Ground state of 28 particles with the Yukawa repulsion exp(−3r)/r in a 2D harmonic trap

28 identical classical particles move in 2 dimensions, each with the energy U = ρ²/2 at distance ρ from the centre. Each of the 378 pairs adds v = exp(−3r)/r, with r the straight-line distance. Enclose the lowest energy E₀ over all configurations.

Bounds are rounded outwards (lower ones down, upper ones up). Gaps come from the printed bounds, and shares of the gap are rounded so that they add up.

The tangent in r² at r = 1.36 gives v ≥ 0.044009 − 0.017073r² (rounded outwards). As Σ_pairs r² ≤ 28 Σρ², each particle is left with U − 0.478044ρ² ≥ 0, and E₀ ≥ 16.6. A regular 28-gon at ρ = 1.63 has the distances 0.365, 0.725, 1.077, 1.414, 1.734, 2.033, 2.305, 2.549, 2.76, 2.937, 3.077, 3.178, 3.24, 3.26. Unrounded, they give v = 0.917, 0.156, 0.0367, 0.0102, 0.00317, 0.00111, 0.000430, 0.000187, 9.18×10⁻⁵, 5.07×10⁻⁵, 3.18×10⁻⁵, 2.27×10⁻⁵, 1.86×10⁻⁵, 1.74×10⁻⁵, with U = 1.3285, so E₀ ≤ 68.7.

The best of 600 numerical descents (2 mirror lines), with its particles grouped by ρ, and with distances and energies from the unrounded positions:
particles | ρ | azimuths φ (°) | nearest r | ΣU | Σv within
4 | 0.39 to 0.44 | 65 155 245 335 | 0.589 | 0.3469 | 1.3636
10 | 0.91 to 1.05 | 11 47 82 118 155 191 227 262 298 335 | 0.61 to 0.63 | 4.9352 | 2.8232
14 | 1.58 to 1.72 | 0 26 52 77 104 129 155 180 206 232 257 284 309 335 | 0.66 to 0.71 | 18.9215 | 2.2503
Pairs between rows add 3.4613 (1 with 2), 0.3870 (1 with 3), 4.3246 (2 with 3). The total, verified and rounded up, gives E₀ ≤ 38.814.

Let K(x, x′) = Σ_m K_m(ρ, ρ′) cos m(φ − φ′). If each K_m is a positive semidefinite form in a few functions of ρ, then Σ_ij K, with i = j included, is a sum of squares. Subtracting it and sharing the one-body terms among the pairs gives E₀ ≥ 378 min [v − 2K(x, x′) + W(x) + W(x′)] with W = [U − K(x, x)]/27. With functions adapted to the trial configuration above, a semidefinite program picks K at sampled positions, and the minimum is then bounded rigorously on small cells, and far out by the growth of U. Its dual, the relaxed optimum, is a pair distribution that no configuration need have. The table gives its (uncertified) particle count and mean ρ in zones cut midway between the rows above. Gaps are relative to 28a|v′(a)| = 18.3, with a = 0.647 the median nearest distance.
functions for m = 0, 1, … | relaxed optimum | lower bound | gap | seconds
4 2 2 1 1 | 5.43 at 0.41, 17.84 at 1.07, 4.73 at 1.66 | 27.9 | 60% | 5.3
5 3 3 2 2 1 1 1 | 6.25 at 0.52, 9.46 at 1.04, 12.29 at 1.53 | 33.63 | 28% | 5.0
6 5 4 4 3 3 3 2 2 1 1 1 | 3.37 at 0.37, 10.7 at 0.93, 13.93 at 1.6 | 37.69 | 6.1% | 7.5
8 7 6 6 6 5 5 4 4 3 3 2 2 2 1 1 1 1 | 5.06 at 0.47, 9.58 at 1.04, 13.36 at 1.65 | 38.624 | 1.0% | 14
11 9 9 8 8 8 7 7 6 6 5 5 4 4 4 3 3 3 2 2 2 1 1 1 | 4.27 at 0.44, 10.05 at 1.01, 13.68 at 1.65 | 38.709 | 0.57% | 40

A harmonic costs nothing on a thin ring where its own sum vanishes. On the trial's largest row, the unrounded angles give Σ_ij cos m(φ − φ′) = 0, 0.01, 0, 0.004, 0, 0.02, 0, 0.03, 0, 0.02, 0, 0.41, 0, 194.63 for m = 1 to 14. Of the best kernel's gap of 0.105 (with shares from unrounded values), 13% is the trial's Σ_ij K. Passing from sampled positions to whole cells loses 63%, and the rest is pairs above the minimum.

The number n of particles with ρ < 1.3125 is 14 in the trial and 14.32 in the best kernel's relaxed optimum. Once n is fixed, pairs with two, one or no particles there can have separate minima. For n = 14 a new kernel gives 91 × 0.102161 + 196 × 0.1024596 + 91 × 0.1027833 ≥ 38.732. One more kernel is made for n = 0 to 13 together and one for n = 15 to 28 together (102 s in all), and each n takes the best bound from any kernel, the earlier ones included:
n | E, at least
0 to 11 | 38.820
12 | 38.787
13 | 38.754
14 | 38.732
15 | 38.737
16 | 38.750
17 | 38.763
18 | 38.776
19 | 38.789
20 | 38.802
21 to 28 | 38.816
Bounds above 38.814 rule out all but n = 12 to 20 for a ground state. In all, 38.732 ≤ E₀ ≤ 38.814, a gap of 0.45% against the tangent's 121%.